Moment bounds for ions of spin 1 and 3/2 joined by a ligand at 135°

The cluster has seven orbitals and nine electrons, with model parameters in eV:
- ion A: orbitals d₁ and d₂ at ε = −12; U = 8, J = 1
- ligand L: orbitals x and y at ε = −8; U = 4, J = 0.8
- ion B: orbitals d₁, d₂ and d₃ at ε = −18; U = 8, J = 1
Each atom has Σ εᵢnᵢ + U Σ nᵢ↑nᵢ↓, plus Kanamori's (U − 5J/2)nᵢnⱼ − 2J Sᵢ·Sⱼ + J(c†ᵢ↑c†ᵢ↓cⱼ↓cⱼ↑ + h.c.) for each pair of its orbitals. The hopping −t Σσ (c†ᵢσ cⱼσ + h.c.) has t = 0.74 for A(d₁)–L(x); t = −0.74 for B(d₁)–L(x); t = 0.31 for A(d₁)–L(y) and B(d₁)–L(y).

E(S) is this finite model's lowest energy with total spin S, measured from −74 eV, the rounded minimum without hopping. Do high-degree operators on single atoms or bilinears between atoms give the better lower bound?

Bounds are rounded outwards (lower ones down, upper ones up). Gaps and percentages come from the printed numbers, and those marked ≤ are rounded up.

Writing n(s) for n electrons with spin s, the interacting atoms have these lowest energies at and near their fillings:
- A: 1(1/2) at −12; 2(0) at −17; 2(1) at −19; 3(1/2) at −17
- L: 2(0) at −12.8; 2(1) at −14.4; 3(1/2) at −16; 4(0) at −16
- B: 2(0) at −29; 2(1) at −31; 3(1/2) at −36; 3(3/2) at −39; 4(0) at −35; 4(1) at −37

Without hopping, a lowest state has 2(1) on A, 4(0) on L and 3(3/2) on B, at −19 − 16 − 39. With it, numerical eigenvectors give E(1/2) ≤ −0.55579, E(3/2) ≤ −0.54699 and E(5/2) ≤ −0.53184. For certified lower bounds we minimize ⟨H⟩ over symmetric moments that make ⟨X†Y⟩ positive semidefinite for X and Y in one list for the whole cluster, in a state annihilated by Σnᵢ − 9, by the total Sᶻ − S and S⁺, and by operators that lead to an impossible sector. The list always has 1, c, c† and the bilinears within each atom.

One route adds the bilinears between atoms, which gives the D, Q and G conditions. The other makes each interacting atom's density matrix positive, and adds the spin-½ parts of its cubic operators c†cc and quintic ones c†c†ccc, with adjoints, in which just one orbital, a hopping one, appears an odd number of times. For example, with A's orbitals numbered in order, the commutator of c₁↑ with that atom's energy is −12c₁↑ + 8n₁↓c₁↑ + 5n₂↑c₁↑ + 6n₂↓c₁↑ − S⁻₂c₁↓ + c†₁↓c₂↓c₂↑. Spin dressing adds Sᶻc↑ + S⁻c↓, with an ion's spin and another atom's hopping electron.

constraints | moments for each S | seconds | E(1/2) ≥ | E(3/2) ≥ | E(5/2) ≥ | gap/|E(1/2)|
atomic density matrices | 211, 211, 211 | 0.6 | −0.926 | −0.785 | −0.5394 | 67%
those + cubic | 451, 451, 451 | 2.5 | −0.6050 | −0.5913 | −0.53185 | 8.9%
those + cubic + quintic | 1335, 1335, 1335 | 29 | −0.5975 | −0.5855 | −0.53185 | 7.5%
DQG | 359, 359, 359 | 1.1 | −0.5618 | −0.54754 | −0.53185 | 1.1%
DQG + atomic density matrices | 409, 409, 409 | 3.1 | −0.5598 | −0.54754 | −0.53185 | 0.72%
both routes | 1453, 1453, 1453 | 48 | −0.5575 | −0.54715 | −0.53185 | 0.31%
both + spin dressing | 1807, 1807, 1807 | 81 | −0.55630 | −0.54712 | −0.53185 | 0.092%

For the doublet, which hopping takes down to −0.556 eV, the atomic route leaves 6.9 times the gap that DQG does. The trial states put the quartet 8.8 meV above the doublet, and the table proves at least 8.67 meV. These are some uncertified optimal moments for S = 1/2, each rounded on its own, where a hop is Σσ (c†c + h.c.).

mean of | first row | with cubic | DQG | last row | trial state, symmetrized
electrons in A(d₁) | 1.000 | 1.045 | 1.111 | 1.101 | 1.101
electrons in A(d₂) | 1.091 | 1.112 | 1.013 | 1.000 | 1.000
electrons in L(x) | 1.673 | 1.788 | 1.780 | 1.824 | 1.825
electrons in L(y) | 1.984 | 1.959 | 1.969 | 1.973 | 1.973
electrons in B(d₁) | 1.000 | 1.063 | 1.110 | 1.102 | 1.102
electrons in B(d₂) | 1.126 | 1.016 | 1.008 | 1.000 | 1.000
spin squared on A | 1.887 | 1.796 | 1.840 | 1.872 | 1.872
spin squared on B | 3.309 | 3.577 | 3.521 | 3.569 | 3.571
hop A(d₁)–L(x) | 1.046 | 0.657 | 0.614 | 0.580 | 0.578
hop A(d₁)–L(y) | 0.101 | 0.274 | 0.207 | 0.211 | 0.211
hop L(x)–B(d₁) | −1.046 | −0.640 | −0.608 | −0.578 | −0.577
hop L(y)–B(d₁) | 0.101 | 0.267 | 0.204 | 0.211 | 0.211
spin product of A and B | −2.105 | −2.239 | −2.225 | −2.287 | −2.288

Scaling every hopping changes the comparison as follows, leaving out S = 5/2 (within 1 meV throughout).

S | factor | E(S) ≤ | with cubic | gap | DQG | gap
1/2 | 0.25 | −0.039751 | −0.04009 | 0.85% | −0.039766 | ≤0.04%
1/2 | 0.5 | −0.15384 | −0.1587 | 3.2% | −0.15407 | 0.15%
1/2 | 2 | −1.7765 | −2.002 | 13% | −1.8580 | 4.6%
1/2 | 4 | −5.0147 | −5.722 | 14% | −5.213 | 4.0%
3/2 | 0.25 | −0.039691 | −0.04001 | 0.80% | −0.039693 | ≤0.01%
3/2 | 0.5 | −0.15301 | −0.1575 | 2.9% | −0.15304 | ≤0.02%
3/2 | 2 | −1.7214 | −1.934 | 12% | −1.7355 | 0.82%
3/2 | 4 | −4.8712 | −5.510 | 13% | −4.9653 | 1.9%